Casimir bounds for Fe₅ as a sulfide-bridged cubane with a dangling site

Sites 1, 2, 3 are Fe³⁺ (s = 5/2); sites 4, 5 are Fe²⁺ (s = 2). H = Σ J Sᵢ·Sⱼ over 7 bonds (model values, cm⁻¹):
J = 250 on 1–2, 1–3, 2–3
J = 100 on 1–4, 2–4, 3–4, 4–5
Bound E₀, the lowest of its 5400 energies, by splitting H into solvable pieces.

Bounds are rounded outwards (lower ones down, upper ones up). Gaps come from the printed bounds.

If H is a sum of pieces, E₀ is at least the sum of their lowest eigenvalues. S(A) sums the spins on the sites A, so S(A)² = Σ s(s+1) + 2Σ Sᵢ·Sⱼ. Two such spins of sizes a and b, coupled to c (written a ⊗ b → c), have S(A)·S(B) = [c(c+1) − a(a+1) − b(b+1)]/2. Images are under the 6 symmetries generated by (2 3) and (1 2).

Minimizing each bond, E₀ ≥ −3×250×(5/2)×(5/2 + 1) − 3×100×2×(5/2 + 1) − 100×2×(2 + 1) = −9262.5. That would need S₄·S(1,2,3,5) = −3×7 − 6 = −27, below its minimum −21.

A star is a site with some of its neighbours. A linear program shares the couplings among stars:
  100 S₄·S(1,2,3,5) ≥ −100×2×(19/2 + 1) = −2100
  125 S₁·S(2,3) ≥ −125×(5/2)×(5 + 1) = −1875; likewise S₂·S(1,3) and S₃·S(1,2)
Pairs in several pieces get their full J: 2×125 = 250 on 1–2 (and pairs equivalent by symmetry). So E₀ ≥ −2100 − 3×1875 = −7725. No weights do better: ⟨Sᵢ·Sⱼ⟩ = −7.5 on 1–2, 1–3, 2–3; −5 on 1–4, 2–4, 3–4; −6 on 4–5 obeys all such inequalities at this energy. But it makes S(1,2,3,4)² = 32.25 + 2×(−3×7.5 − 3×5) = −42.75, below its minimum 0.75.

Adding triangles and tetrahedra:
  50 S(1,2,3,4)² ≥ 50×(1/2)×(3/2) = 37.5
  75 S(1,2,3)² ≥ 75×(1/2)×(3/2) = 56.25
  100 S₄·S₅ ≥ −100×2×(2 + 1) = −600
Pairs in several pieces get their full J: 150 + 100 = 250 on 1–2. Subtract the squares' s(s+1) terms, 375×8.75 + 50×6 = 3581.25. So E₀ ≥ 37.5 + 56.25 − 600 − 3581.25 = −4087.5. Bicliques such as S(1,2)·S(3,4) gain nothing.

S(A)², S(B)² and S(A)·S(B) commute, so mixed pieces are solvable too, bonded or not:
  50 S(1…5)² ≥ 50×(1/2)×(3/2) = 37.5
  −100 S₅·S(1,2,3) + 75 S(1,2,3)² is least at 2 ⊗ 1/2 → 5/2: −100×1 + 75×0.75 = −43.75
Pairs in several pieces get their full J: 150 + 100 = 250 on 1–2; 100 − 100 = 0 on 1–5. Subtract the squares' s(s+1) terms, 375×8.75 + 100×6 = 3881.25. So E₀ ≥ 37.5 − 43.75 − 3881.25 = −3887.5.

Any state's mean energy bounds E₀ from above. A collinear state with 2, 4 down frustrates 1–3, 2–4 and gives −2×1562.5 − 2×500 − 400 + 500 + 1562.5 = −2462.5. In a coupled state Sᵢ acts as gᵢS(A) (projection theorem), with g = 1 at first. Joining A to B adds the energy K times the product S(A)·S(B), where K = Σ J gᵢgⱼ over the bonds between them:
  S₁ with S₂, 5/2 ⊗ 5/2 → 3: product (12 − 8.75 − 8.75)/2 = −2.75, K = 250, energy −687.5; g scales by 1/2 and 1/2.
  S(1,2) with S₃, 3 ⊗ 5/2 → 1/2: product (0.75 − 12 − 8.75)/2 = −10, K = 2×250×(1/2) = 250, energy −2500; g scales by (12 − 10)/0.75 = 8/3 and −5/3.
  S(1,2,3) with S₅, 1/2 ⊗ 2 → 5/2: product (8.75 − 0.75 − 6)/2 = 1, K = 0, energy 0; g scales by (0.75 + 1)/8.75 = 1/5 and 4/5.
  S(1,2,3,5) with S₄, 5/2 ⊗ 2 → 1/2: product (0.75 − 8.75 − 6)/2 = −7, K = 2×100×(4/15) + 100×(−1/3) + 100×(4/5) = 100, energy −700.
So E₀ ≤ −687.5 − 2500 − 700 = −3887.5, with S = 1/2.

method | certified E₀ | relative gap to −3887.5
7 bonds | ≥ −9262.5 | 138%
+ 23 stars | ≥ −7725.0 | 98.7%
+ 5 triangles and tetrahedra | ≥ −4087.5 | 5.1%
+ 3 bicliques | ≥ −4087.5 | 5.1%
2 pieces as above | ≥ −3887.5 | 0
SDP, ⟨O†O⟩ ≥ 0 for O linear in the spins (4 moments, <0.1 s) | ≥ −4001.3 | 2.9%
SDP, O quadratic (20 moments, <0.1 s) | ≥ −3892.4 | 0.13%
collinear | ≤ −2462.5 | 37%
coupled | ≤ −3887.5 | 0

The bounds meet: E₀ = −3887.5 cm⁻¹ exactly, and the coupled state minimizes every piece of the last split at once.